Ground state of 6 logarithmic charges on the interval (−1, 2) beside 3 fixed charges

6 classical unit charges move on the interval (−1, 2), with the pair energy −ln|x − x′|. Each also has the energy U(x) = −ln|x + 1| − ln|x| − 3 ln|x − 2|, from a charge 1 fixed at −1, a charge 1 fixed at 0 and a charge 3 fixed at 2. Find the lowest energy E₀, and how many charges lie on each side of 0.

Bounds, including the cost of any other n, are rounded outwards (lower ones down, upper ones up). Gaps come from the printed bounds.

With the order fixed, and the number n of charges left of 0, every term is convex, so the energy lies above its tangent plane and a stationary point is that sector's minimum. Following Stieltjes, let y = Π(x − x_i). The force on x_i from the other mobile charges is y″/(2y′), and must equal U′ = −1/(x + 1) − 1/x − 3/(x − 2). So (x³ − x² − 2x)y″ + (10x² − 4)y′ vanishes at all 6 zeros of y, and is a multiple of y. The leading power fixes the factor as 90x + λ, with λ still free.

Moving 90xy to the left leaves a tridiagonal eigenvalue problem for λ:
1 ↦ −90x
x ↦ −80x² − 4
x² ↦ −68x³ − 2x² − 12x
x³ ↦ −54x⁴ − 6x³ − 24x²
x⁴ ↦ −38x⁵ − 12x⁴ − 40x³
x⁵ ↦ −20x⁶ − 20x⁵ − 60x⁴
x⁶ ↦ −30x⁶ − 84x⁵
The leading minors of λ minus this matrix, by the three-term recursion, are
λ
λ² − 360
λ³ + 2λ² − 1320λ − 720
λ⁴ + 8λ³ − 2940λ² − 8640λ + 583200
λ⁵ + 20λ⁴ − 5004λ³ − 48240λ² + 3330720λ + 8553600
λ⁶ + 40λ⁵ − 6884λ⁴ − 166560λ³ + 9069120λ² + 94867200λ − 1158624000
λ⁷ + 70λ⁶ − 7364λ⁵ − 406680λ⁴ + 12479040λ³ + 447984000λ² − 3908217600λ − 49128768000

The last has 7 real roots. Each gives a y with a different n, as isolating its zeros in interval arithmetic shows, so every sector is covered. Σx and E use the unrounded zeros.
λ | Σx | zeros | n | E, at least
−93.196 | −3.16 | −0.944, −0.82, −0.643, −0.438, −0.236, −0.077 | 6 | 11.0344
−59.475 | −1.474 | −0.933, −0.783, −0.572, −0.332, −0.117, 1.263 | 5 | 2.9109
−31.049 | −0.052 | −0.918, −0.736, −0.48, −0.197, 0.873, 1.406 | 4 | −1.7792
−7.623 | 1.119 | −0.901, −0.677, −0.355, 0.539, 1.031, 1.482 | 3 | −3.647732
14.072 | 2.204 | −0.875, −0.584, 0.293, 0.704, 1.133, 1.534 | 2 | −3.0759
38.948 | 3.447 | −0.821, 0.162, 0.467, 0.837, 1.221, 1.581 | 1 | 0.1032
68.324 | 4.916 | 0.101, 0.318, 0.615, 0.955, 1.302, 1.625 | 0 | 6.5216
Each sector attains its E, so −3.647732 ≤ E₀ ≤ −3.647731, with n = 3. Any other n costs at least 0.57 more. For n = 3, y ≈ x⁶ − 1.119x⁵ − 1.846x⁴ + 1.393x³ + 1.119x² − 0.3392x − 0.1780.

Cluster bounds, for comparison. Averaging over all subsets of m charges, E is 30/(m(m − 1)) times the mean energy of a subset in the weaker field tU, with t = (m − 1)/5. The same equation gives a subset's minimum. The last column is the gap per pair, relative to the unit coupling.
m | t | best positions | minimum | factor | lower bound | gap
2 | 1/5 | −0.793, 1.207 | −1.00482 | 15 | −15.073 | 76%
3 | 2/5 | −0.813, 0.48, 1.398 | −1.69304 | 5 | −8.466 | 32%
4 | 3/5 | −0.874, −0.453, 0.685, 1.407 | −2.55255 | 5/2 | −6.382 | 18%
5 | 4/5 | −0.875, −0.534, 0.421, 0.969, 1.485 | −3.12719 | 3/2 | −4.691 | 7.0%